Blume–Emery–Griffiths model on the layered tetragonal lattice, with J₁, J₂, K₁, h and D

The infinite layered tetragonal lattice consists of the integer points (x, y, z), with metric R² = 2x² + 2y² + 3z². Each site has a spin S = 0 or ±1, and H = Σ J SᵢSⱼ + Σ K Sᵢ²Sⱼ² + Σ D Sᵢ² − Σ h Sᵢ, counting each pair once, with couplings labelled by symmetry class.

class | R² | example | pairs per site
1 | 2 | (0,0,0) to (1,0,0) | 2
2 | 3 | (0,0,0) to (0,0,1) | 1

Bound the ground-state energy per site, E₀, for (J₁, J₂, K₁, h, D) = (4, 1, 4, 5, 4), (3, −1, 1, 2, 3), (−5, 3, 2, 2, 1) and (3, 3, −1, 5, 1).

With spatial averages M = ⟨S⟩, Q = ⟨S²⟩, C = ⟨SᵢSⱼ⟩ and X = ⟨Sᵢ²Sⱼ²⟩, the energy per site is E = 2J₁C₁ + J₂C₂ + 2K₁X₁ − hM + DQ. An inequality that holds in every state of a small cluster can be averaged over all the cluster's symmetry images. That makes it a linear constraint on these moments in any configuration, periodic or not. Below, a, b, c, … are the values on a cluster's sites, in order, and brackets give the classes of their pairs. Each step adds a constraint that the last optimum violates, and minimizes E again. The steps were picked from a wider search, with the final certificate known.

For (4, 1, 4, 5, 4), E = −5M + 4Q + 8C₁ + C₂ + 8X₁. Term by term, E ≥ −14 at the moments (M, Q, C₁, C₂, X₁) = (1, 0, −1, −1, 0).
On the site a (0,0,0), the integer N = a has ⟨N⟩ = M and ⟨N²⟩ = Q, so N(N−1) ≥ 0 gives L₁ = −M + Q ≥ 0. It was −1 at the last optimum; now linear programming gives E ≥ −10 at (1, 1, −1, −1, 0).
On (0,0,0), (1,0,0) [in class 1], (a+b)(a+b−1) ≥ 0 gives L₂ = −M + Q + C₁ ≥ 0. It was −1; now E ≥ −5 at (0, 1, −1, −1, 0).
On the sites of L₂, ab + a²b² ≥ 0 in all 3² states, so L₃ = C₁ + X₁ ≥ 0. It was −1; now E ≥ −2 at (1, 1, 0, −1, 0).
On (0,0,0), (0,0,1) [in class 2], (a+b)(a+b−1) ≥ 0 gives L₄ = −M + Q + C₂ ≥ 0. It was −1; now E ≥ −1 at (1, 1, 0, 0, 0).
On the sites of L₂, (a+b−1)(a+b−2) ≥ 0 gives L₅ = 1 − 3M + Q + C₁ ≥ 0. It was −1; now E ≥ −1/2 at (1/2, 1/2, 0, 0, 0).
The certificate is E + 1/2 = (5/2)L₂ + 5L₃ + L₄ + (1/2)L₅ + 3X₁, in which no term is negative. From above, a search of periodic cells suggests S = +1 where x + y + z ≡ 0 mod 2; otherwise S = 0 (2-site cell). Per cell SᵢSⱼ sums to 0 over 4 and 0 over 2 pairs, which matches the optimum, so E₀ = −1/2.
Relative to the ordering energy (a uniformly random configuration’s energy minus this one’s), 56/9 + 1/2 = 121/18, the gap went 201%, 141%, 67%, 22%, 7.4%, 0, and dropping one constraint reopens it to 67% (L₃), 15% (L₄) or 7.4% (L₅). Dropping just L₂ costs nothing. As C₁ = L₃ − X₁, any configuration within ε of E₀ has −(1/3)ε ≤ C₁ ≤ (1/5)ε.

For (3, −1, 1, 2, 3), E = −2M + 3Q + 6C₁ − C₂ + 2X₁. With L₁ to L₅, E ≥ −3 at (−1, 0, −1, 1, 1).
On the sites of L₄, (a−b)(a−b−1) ≥ 0 gives L₆ = Q − C₂ ≥ 0. It was −1; now E ≥ −2 at (0, 1, −1, 1, 1).
The certificate is E + 2 = 2L₂ + 2L₃ + L₆ + 2(1 + C₁). Take S = −1 where x + y ≡ 0 mod 2; otherwise S = +1 (2-site cell). Per cell SᵢSⱼ sums to −4 over 4 and 2 over 2 pairs, which matches the optimum, so E₀ = −2.
Relative to the ordering energy, 26/9 + 2 = 44/9, the gap went 20%, 0, and dropping one constraint reopens it to 41% (L₂), 41% (L₃) or 20% (L₆). For general couplings the multipliers are h on L₂, 2K₁ on L₃, D − h on L₆, 2J₁ − 2K₁ − h on (1 + C₁) and h − J₂ − D on (1 − C₂). Varying K₁ alone, the proof holds for 0 ≤ K₁ ≤ 2. Above 2 the structure is beaten by S = 0 everywhere, with moments (0, 0, 0, 0, 0).

For (−5, 3, 2, 2, 1), E = −2M + Q − 10C₁ + 3C₂ + 4X₁. With L₁ to L₆, E ≥ −12 at (0, 1, 1, −1, 0).
On the sites of L₂, −ab + a²b² ≥ 0 in all 3² states, so L₇ = −C₁ + X₁ ≥ 0. It was −1; now E ≥ −8 at (0, 1, 1, −1, 1).
The certificate is E + 8 = 2L₄ + 4L₇ + (1 − Q) + 6(1 − C₁) + (1 + C₂). Take S = −1 where z ≡ 0 mod 2; otherwise S = +1 (2-site cell). Per cell SᵢSⱼ sums to 4 over 4 and −2 over 2 pairs, which matches the optimum, so E₀ = −8.
Relative to the ordering energy, 22/9 + 8 = 94/9, the gap went 38%, 0, and dropping one constraint reopens it to 19% (L₄) or 38% (L₇). The simpler choice of S = +1 everywhere has moments (1, 1, 1, 1, 1), so the certificate's nonzero terms are L₄ = 1 and 1 + C₂ = 2, and it lies 2·1 + 2 = 4 above the lower bound.

For (3, 3, −1, 5, 1), E = −5M + Q + 6C₁ + 3C₂ − 2X₁. With L₁ to L₇, E ≥ −10 at (0, 1, −1, −1, 1).
The certificate is E + 10 = 5L₂ + 4(1 − Q) + (1 + C₁) + 3(1 + C₂) + 2(1 − X₁). Take S = −1 where x + y + z ≡ 0 mod 2; otherwise S = +1 (2-site cell). Per cell SᵢSⱼ sums to −4 over 4 and −2 over 2 pairs, which matches the optimum, so E₀ = −10.
Relative to the ordering energy, −2/9 + 10 = 88/9, dropping one constraint reopens the gap to 6.8% (L₂). For general couplings the multipliers are h on L₂, h − D on (1 − Q), 2J₁ − h on (1 + C₁), J₂ on (1 + C₂) and −2K₁ on (1 − X₁). Varying h alone, the proof holds for 1 ≤ h ≤ 6.

The searches whose results were kept took 0.3 s.